Sturmian bounds for Li₂H₅¹⁰⁺ as a piece of the face-centred cubic lattice

Nuclei 1–7, of charges 1, 1, 3, 1, 1, 3, 1, are fixed at (0,0,1), (0,2,1), (1,1,1), (1,2,0), (1,3,1), (2,2,1) and (3,3,1), in units of 0.8/√2. An electron in ℝ³, at distances r₁, …, r₇ from them, has H = −½Δ − 1/r₁ − 1/r₂ − 3/r₃ − 1/r₄ − 1/r₅ − 3/r₆ − 1/r₇ in atomic units. We enclose its ground energy E.

Bounds are rounded outwards (lower ones down, upper ones up), and the ratios Mv/v up for E's lower bound and down for its upper one. Gaps and percentages of −E come from the printed bounds.

The point group Cs makes the sites within {1,7}, {2,5} and {3,6} equivalent. The table gives the distances Rᵢⱼ, the potential of the other charges Zⱼ, and ⟨H⟩ (rounded up) in each nucleus's own 1s orbital. Distances, overlaps and matrices are shown rounded, but used unrounded.
site | to 1 | to 2 | to 3 | to 4 | to 5 | to 6 | to 7 | Σ Zⱼ/Rᵢⱼ | 1s energy
1 | 0 | 1.13 | 0.8 | 1.39 | 1.79 | 1.6 | 2.4 | 8.21 | −6.78
2 | 1.13 | 0 | 0.8 | 0.8 | 0.8 | 1.13 | 1.79 | 10.3 | −7.74
3 | 0.8 | 0.8 | 0 | 0.8 | 1.13 | 0.8 | 1.6 | 9.01 | −13.2
4 | 1.39 | 0.8 | 0.8 | 0 | 0.8 | 0.8 | 1.39 | 11.4 | −8.09
Site 3 gives E ≤ −13.2, and merging all 11 units of charge gives E ≥ −60.5.

In the inner product of −½Δ + k²/2, k/rᵢ = Σₙ Pᵢₙ/n, where Pᵢₙ projects on the n² Sturmians of shell n about site i (hydrogen orbitals, all with exponent k). So H ≥ −k²/2 exactly when K = Σ ZᵢPᵢₙ/n is at most k (Birman–Schwinger). Past shell N, replacing 1/n by 1/(N+1) raises K and gives a lower bound on E, while replacing it by 0 gives an upper bound. As Σₙ Pᵢₙ = 1, either leaves a finite matrix.

For N = 1, K ≤ 5.5 + ½Σ ZᵢPᵢ₁, and that sum's nonzero eigenvalues are those of Mᵢⱼ = S(Rᵢⱼ)Zⱼ, with the overlap S(R) = (1+kR)e^(−kR). For a positive v, the top one lies between the least and greatest (Mv)ᵢ/vᵢ (Collatz–Wielandt). At k = 7.1, S(0.8) = 0.023, S(1.13) = 0.0029, S(1.39) = 0.00058 and the rest are under 0.0005. Here are M, with its columns summed over equivalent sites, and a v:
M | 1,7 | 2,5 | 3,6 | 4 | v | Mv/v
1 | 1.000 | 0.003 | 0.069 | 0.001 | 1 | 1.073
2 | 0.003 | 1.023 | 0.077 | 0.023 | 1 | 1.126
3 | 0.023 | 0.026 | 3.068 | 0.023 | 1 | 3.140
4 | 0.001 | 0.046 | 0.137 | 1 | 1 | 1.184
So K ≤ 5.5 + 3.140/2 ≤ 7.1, and E ≥ −25.205.
For the upper bound, K ≥ Σ ZᵢPᵢ₁. At k = 3.75, S(0.8) = 0.199, S(1.13) = 0.075, S(1.39) = 0.034, S(1.6) = 0.017, S(1.79) = 0.0094 and S(2.4) = 0.0012. Here are M, with its columns summed over equivalent sites, and a v:
M | 1,7 | 2,5 | 3,6 | 4 | v | Mv/v
1 | 1.001 | 0.085 | 0.649 | 0.034 | 0 | –
2 | 0.085 | 1.199 | 0.823 | 0.199 | 1 | 3.868
3 | 0.216 | 0.274 | 3.597 | 0.199 | 3 | 3.755
4 | 0.069 | 0.398 | 1.195 | 1 | 1 | 4.982
So K reaches 3.755 ≥ 3.75, and E ≤ −7.03125.

More shells, with k tuned, give these bounds in interval arithmetic. Only functions invariant under Cs are needed, as the ground state is positive.
N | functions | tail 11/(N+1) | lower | upper | gap/(−E) | time
1 | 4 | 11/2 | −24.8 | −7.2 | 121% | 20 ms
2 | 19 | 11/3 | −17.2 | −10.2 | 48% | 20 ms
3 | 52 | 11/4 | −15.4 | −12.6 | 19% | 30 ms
4 | 110 | 11/5 | −14.9 | −13.7 | 8.3% | 40 ms
6 | 329 | 11/7 | −14.63 | −14.33 | 2.1% | 0.1 s
8 | 732 | 11/9 | −14.57 | −14.44 | 0.90% | 0.6 s
11 | 1804 | 11/12 | −14.543 | −14.488 | 0.38% | 4.3 s
From N = 6 to 11 the gap falls like N^−2.8. The upper bound passes site 3's −13.2 by N = 4. An uncertified Ritz calculation in 355 Gaussians gives −14.522.

A cut only misprices the weight beyond it. Here, uncertified, are the N = 11 trial state's weights ⟨Pᵢₙ⟩ in percent, the Gaussians' ⟨1/rᵢ⟩ = −∂E/∂Zᵢ, and the same derivative of the N = 2 lower bound.
site | n=1 | 2 | 3 | 4 | 5 | 6 | n>6 | ⟨1/rᵢ⟩ | at N=2
1 | 0.6 | 5.4 | 19.4 | 29.5 | 21.8 | 10.3 | 13.0 | 0.878 | 1.71
2 | 3.2 | 17.4 | 36.5 | 26.7 | 6.8 | 3.0 | 6.4 | 1.18 | 1.75
3 | 40.7 | 28.3 | 19.3 | 7.0 | 1.8 | 0.9 | 2.0 | 2.29 | 3.46
4 | 7.7 | 30.2 | 40.2 | 13.3 | 2.6 | 1.8 | 4.2 | 1.45 | 1.85
So ⟨−½Δ⟩ ≈ −14.52 + 2×0.878 + 2×1.18 + 6×2.29 + 1.45 ≈ 4.8. Cutting only some sites from 8 shells to 2 drops the lower bound from −14.57 to −15.36 for {1,7} (5.5% of −E), −15.02 for {2,5} (3.1%), −15.01 for {3,6} (3.0%) and −14.69 for {4} (0.83%).

Multiplying every length by t, at N = 8, with the nuclear repulsion U ≥ 51.29/t:
t | E | gap/(−E) | E + U at least
0.25 | [−33.252, −33.224] | 0.084% | 171
0.5 | [−22.731, −22.679] | 0.23% | 79.8
0.75 | [−17.604, −17.521] | 0.47% | 50.7
1 | [−14.57, −14.44] | 0.90% | 36.7
1.25 | [−12.59, −12.38] | 1.7% | 28.4
1.5 | [−11.21, −10.92] | 2.7% | 22.9
2 | [−9.51, −8.96] | 6.1% | 16.1
E rises with t (Lieb–Simon), so each row's lower bound holds out to the next, starting from −60.5 at t = 0. That keeps E + U above Li²⁺'s −4.5 for all t ≤ 2.